Where the heavier nuclei go in HeH₄⁵⁺ as a piece of the body-centred cubic lattice

Sites 1–5 are fixed at (0,0,1), (1,1,0), (1,1,2), (2,2,1) and (3,3,2), in units of 1.6/√3. Arrangement I has He on 1; II has He on 2; III has He on 3; IV has He on 4; V has He on 5. The other sites hold protons. An electron in ℝ³ has H = −½Δ − Σ Zᵢ/rᵢ in atomic units, Zᵢ being the 5 charges and rᵢ its distances to them. How do I, II, III, IV and V rank by the ground energy E, and by E + U with the nuclear repulsion U?

Bounds are rounded outwards (lower ones down, upper ones up). Differences and the percentage come from the printed bounds.

First, each one's point group, its repulsion, and the upper bound from an atomic orbital exp(−Zᵢrᵢ) on the best site:
I (Cs): U = 7/1.6 + 1/√(10.24/3) + 3/√(20.48/3) + 1/3.2 + 2/√(48.64/3) is in [6.87366, 6.87367]. Site 1 feels the potential 2/1.6 + 1/2.61 + 1/4.03 ≈ 1.88, and gives E ≤ −3.87.
II (Cs): U = 7/1.6 + 2/√(10.24/3) + 2/√(20.48/3) + 2/3.2 + 1/√(48.64/3) is in [7.09634, 7.09635]. Site 2 feels the potential 2/1.6 + 1/1.85 + 1/3.2 ≈ 2.10, and gives E ≤ −4.09.
III (Cs): U = 7/1.6 + 2/√(10.24/3) + 3/√(20.48/3) + 1/3.2 + 1/√(48.64/3) is in [7.16657, 7.16658]. Site 3 feels the potential 2/1.6 + 1/1.85 + 1/2.61 ≈ 2.17, and gives E ≤ −4.16.
IV (Cs): U = 8/1.6 + 1/√(10.24/3) + 3/√(20.48/3) + 1/3.2 + 1/√(48.64/3) is in [7.25031, 7.25032]. Site 4 feels the potential 3/1.6 + 1/2.61 ≈ 2.26, and gives E ≤ −4.24.
V (Cs): U = 6/1.6 + 1/√(10.24/3) + 3/√(20.48/3) + 2/3.2 + 2/√(48.64/3) is in [6.56116, 6.56117]. Site 5 feels the potential 1/1.6 + 1/2.61 + 1/3.2 + 1/4.03 ≈ 1.57, and gives E ≤ −3.56.

By Lieb's monotonicity theorem, E can't fall if none of the 10 distances shrinks. No matching of equal nuclei does that for any two of I, II, III, IV and V.

Write E = −k²/2. Relative to −½Δ + k²/2, each k/rᵢ has the eigenvalue 1/n on the nth shell of Sturmians (hydrogen orbitals with exponent k) about its site. Raising these to 1/(N+1) past shell N can only strengthen the attraction, and dropping them only weaken it, so finite matrices enclose E (Birman–Schwinger). The table has these enclosures, and how many of the 10 pairs they order.
N | I | II | III | IV | V | by E | by E+U | time
2 | [−5.60, −2.78] | [−5.60, −2.88] | [−5.60, −2.90] | [−5.61, −2.90] | [−5.58, −2.48] | 0 | 0 | 70 ms
4 | [−4.36, −3.59] | [−4.46, −3.82] | [−4.48, −3.90] | [−4.52, −3.94] | [−4.16, −3.29] | 0 | 0 | 90 ms
6 | [−4.13, −3.83] | [−4.29, −4.06] | [−4.33, −4.15] | [−4.38, −4.20] | [−3.84, −3.52] | 5 | 0 | 0.2 s
8 | [−4.06, −3.93] | [−4.238, −4.142] | [−4.289, −4.209] | [−4.338, −4.257] | [−3.76, −3.60] | 8 | 0 | 0.7 s
11 | [−4.032, −3.976] | [−4.218, −4.176] | [−4.272, −4.236] | [−4.320, −4.284] | [−3.719, −3.653] | 10 | 3 | 5.9 s

N = 11 leaves open I/II, I/III, I/V, II/III, II/V, III/IV, III/V in E + U. The ground state is invariant under its point group, and the same shells give a floor ρ under the second invariant level. So an invariant Gaussian trial function with variance σ² has Temple's E ≥ ⟨H⟩ − σ²/(ρ − ⟨H⟩).
I: 410 functions (10 s) give E ≤ ⟨H⟩ ≤ −4.010093 and σ² ≤ 0.000120; with ρ = −3.19, E(I) ≥ −4.010093 − 0.000120/0.820093 ≥ −4.01024.
II: 410 functions (10 s) give E ≤ ⟨H⟩ ≤ −4.201619 and σ² ≤ 0.000134; with ρ = −3.1, E(II) ≥ −4.201619 − 0.000134/1.101619 ≥ −4.20175.
III: 410 functions (10 s) give E ≤ ⟨H⟩ ≤ −4.257601 and σ² ≤ 0.000129; with ρ = −3.05, E(III) ≥ −4.257601 − 0.000129/1.207601 ≥ −4.25771.
IV: 410 functions (10 s) give E ≤ ⟨H⟩ ≤ −4.306142 and σ² ≤ 0.000149; with ρ = −3.15, E(IV) ≥ −4.306142 − 0.000149/1.156142 ≥ −4.30628.
V: 410 functions (10 s) give E ≤ ⟨H⟩ ≤ −3.691906 and σ² ≤ 9.78×10⁻⁵; with ρ = −3.24, E(V) ≥ −3.691906 − 9.78×10⁻⁵/0.451906 ≥ −3.69213.

With the best bounds above, the differences in E are III − IV in [0.04843, 0.04868], II − III in [0.05585, 0.05610], I − II in [0.19137, 0.19166] and V − I in [0.31796, 0.31834]. So IV < III < II < I < V. The widest enclosure is 0.036% of the least difference between IV and V, 0.614012. The differences in E + U are V − I in [0.00545, 0.00585], II − V in [0.02532, 0.02571], III − II in [0.01412, 0.01439] and IV − III in [0.03505, 0.03532]. So I < V < II < III < IV. I beats V although its nuclei repel more.